Rabi model: second level of a sector

A doublet (σz = ±1, σ₊ = σ₋† = |↑⟩⟨↓|) couples to an untruncated oscillator a. In units of a's quantum,
H = a†a + σz + 0.8(a + a†)(σ₊ + σ₋).
Enclose the second-lowest eigenvalue E among the states that H connects to |0,↑⟩ (no quanta).

Bounds are rounded outwards (lower ones down, upper ones up). Gaps come from the printed numbers.

aσ₋ annihilates |0,↑⟩, and a†σ₋ and a†σ₊ alternately generate |0,↑⟩, |1,↓⟩, |2,↑⟩, |3,↓⟩, |4,↑⟩, …. In this chain d(n) = ⟨n|H|n⟩ and β(n) = ⟨n−1|H|n⟩², counting sites from 0.
|2j,↑⟩: d(2j) = 2j + 1, β(2j) = 0.64(2j).
|2j+1,↓⟩: d(2j+1) = (2j+1) − 1 = 2j, β(2j+1) = 0.64(2j+1).
Thus d = 1, 0, 3, 2, 5, 4, 7, 6, … and β = 0, 0.64, 1.28, 1.92, 2.56, 3.2, 3.84, 4.48, ….

For any weight q > 0, a link can lower the energy by at most qψ(n)² + (β/q)ψ(n−1)², by a completed square. So H ≥ diag R, with R(n) = d(n) − q(n) − β(n+1)/q(n+1) and q(0) = 0. For the tail, q(2j) = 0.8(2j) and q(2j+1) = 0.5(2j+1) give
R(2j) = 2j + 1 − 0.8(2j) − 1.28 = 0.4j − 0.28,
R(2j+1) = 2j − 0.5(2j+1) − 0.8 = j − 1.3.
Beyond site 8, R(n) ≥ R(10) = 1.72 ≥ x = 0.577, so there the pivots of H − x, eliminated inwards by p(n) = d(n) − x − β(n+1)/p(n+1), are at least q(n). From q(9) = 4.5, rounding down:
p(8): 8.423 − 5.76/4.5 → 7.143
p(7): 5.423 − 5.12/7.143 → 4.706
p(6): 6.423 − 4.48/4.706 → 5.471
p(5): 3.423 − 3.84/5.471 → 2.721
p(4): 4.423 − 3.2/2.721 → 3.246
p(3): 1.423 − 2.56/3.246 → 0.634
p(2): 2.423 − 1.92/0.634 → −0.606
p(1): −0.577 + 1.28/0.606 → 1.535
p(0): 0.423 − 0.64/1.535 → 0.006
With one negative pivot, Sylvester's law of inertia allows at most one level below x, so E ≥ 0.577.

Cutting the chain after site 8 can only raise each level (Ritz). At x = 0.579, rounding up:
p(8): 8.421 → 8.421
p(7): 5.421 − 5.12/8.421 → 4.813
p(6): 6.421 − 4.48/4.813 → 5.491
p(5): 3.421 − 3.84/5.491 → 2.722
p(4): 4.421 − 3.2/2.722 → 3.246
p(3): 1.421 − 2.56/3.246 → 0.633
p(2): 2.421 − 1.92/0.633 → −0.612
p(1): −0.579 + 1.28/0.612 → 1.513
p(0): 0.421 − 0.64/1.513 → −0.002
Two are negative, so E < 0.579.

Likewise, with more digits and enough sites to converge, for levels 1 to 3:
level | uncoupled | lower | upper
1 | 0 | −0.7912 | −0.7911
2 | 1 | 0.5781 | 0.5782
3 | 2 | 1.3776 | 1.3777
Levels 2 and 3 stay at least 0.799 apart.

Levels 1 to 3 have the mean spacing D ≈ 1.08. Each row is a separate certificate, whose pivots keep more digits than the worked ones.
last site kept | lower (pivots) | upper (chain cut there) | gap/D | time
1 | −0.30 (tail) | 1.45 | 1.6 | 3 ms
2 | −0.30 (tail) | 1.31 | 1.5 | 3 ms
4 | 0.56 | 0.71 | 0.14 | 4 ms
6 | 0.5755 | 0.5838 | 0.0077 | 4 ms
9 | 0.578166 | 0.578179 | 1.2e-5 | 4 ms
11 | 0.578168820 | 0.578168899 | 7.3e-8 | 4 ms
(tail): set by the least R further out.

The uncertified eigenvector's largest weights are 54% on |3,↓⟩, 13% on |4,↑⟩ and 12% on |0,↑⟩, with ⟨a†a⟩ ≈ 2.74 and ⟨σz⟩ ≈ −0.261.